An off-centre donor in a flat parabolic wire

The confinement has ω_x = 2. In effective atomic units and without spin, H = ½p² + 2(x − 0.5)² − 1/r. Enclose E, the second level with even parity under y → −y, in the 2D continuum.

Bounds, including intermediate ones, are rounded outwards (lower ones down, upper ones up). Gaps and percentages come from the printed numbers.

Expanded, H = H₀ − 1/r with H₀ = ½p² + 2x² − 2x + 0.5. Its normal modes have Ω = 2 along x, and motion along y is free. So its spectrum in the sector starts at E₀ = 1.

Dropping the harmonic terms leaves the Coulomb level n = 3/2, so E ≥ −2/9. Giving 0.27p² to the attraction puts its level n = 3/2 at −(2/9)/0.54. Then H₀ − 0.27p² starts at 1·√0.46 ≥ 0.6782. Together, E ≥ 0.2666.

To prove E ≥ ε, show that H − ε has at most one negative eigenvalue. For a share t of the kinetic energy, write H − ε = [t(p² + λ²)/2 − 1/r] + W. The bracket is diagonal in the Sturmians, which are Coulomb functions with the common exponent λ and ⟨1/r⟩ = 1. Its entries are tλn − 1, with n = radial nodes + |m| + ½, so only the first few are negative. If W ≥ 0, then W ≥ WP(PWP)⁻¹PW for any projector P (Aronszajn), and with P on a few Sturmians that leaves a finite matrix.

Now P takes all Sturmians with n ≤ N. The upper bound is Rayleigh–Ritz's in the same shells, with its own λ, and both are checked in interval arithmetic.
N | functions | λ | t | lower | upper | gap/binding | seconds, given λ
3/2 | 3 | 2.2 | 0.22 | 0.35 | 2.1 | 7.4 | 0.01
5/2 | 6 | 2.4 | 0.14 | 0.52 | 1.66 | 4.8 | 0.01
9/2 | 15 | 2 | 0.131 | 0.670 | 1.11 | 1.9 | 0.02
13/2 | 28 | 2.5 | 0.077 | 0.720 | 0.91 | 0.80 | 0.02
19/2 | 55 | 3 | 0.0522 | 0.738 | 0.804 | 0.28 | 0.03
27/2 | 105 | 3 | 0.05 | 0.747 | 0.776 | 0.12 | 0.03
39/2 | 210 | 4 | 0.0284 | 0.7583 | 0.7657 | 0.031 | 0.2
55/2 | 406 | 4 | 0.0278 | 0.76283 | 0.76400 | 0.0050 | 0.5
71/2 | 666 | 4 | 0.0277 | 0.76364 | 0.76382 | 7.6e-4 | 2
The binding energy obeys 0.23618 ≤ E₀ − E ≤ 0.23636, and relative gaps use its lower end. The earlier lower bounds fall short of the best upper one by 417% (free atom) and 211% (shared kinetic energy).

Keeping only the lowest angular momenta, at N = 39/2 and the same λ, with t searched afresh:
max abs(m) | its weight in ψ at N = 71/2 (uncertified) | lower | upper
0 | 0.3228 | −0.3 | 3.1
1 | 0.0378 | 0.14 | 1.55
2 | 0.3206 | 0.42 | 1.44
3 | 0.0727 | 0.51 | 1.11
4 | 0.1043 | 0.62 | 1.06

The best Ritz function's moments (uncertified) are ⟨1/r⟩ ≈ 0.499, ⟨x²⟩ ≈ 0.503, ⟨y²⟩ ≈ 11.6 and ⟨x⟩ ≈ 0.499.

Other levels, bounded the same way:
sector | level | lower | upper | level − E ≥ | ≤
odd in y | 1 | 0.65170 | 0.65180 | −0.11212 | −0.11184
even in y | 1 | −1.34252 | −1.34242 | −2.10634 | −2.10606

Varying the offset, which leaves E₀ the same:
offset | binding at least | at most
0.05 | 0.2348 | 0.2363
0.3 | 0.2355 | 0.2368
0.5 | 0.23618 | 0.23636
0.65 | 0.2345 | 0.2359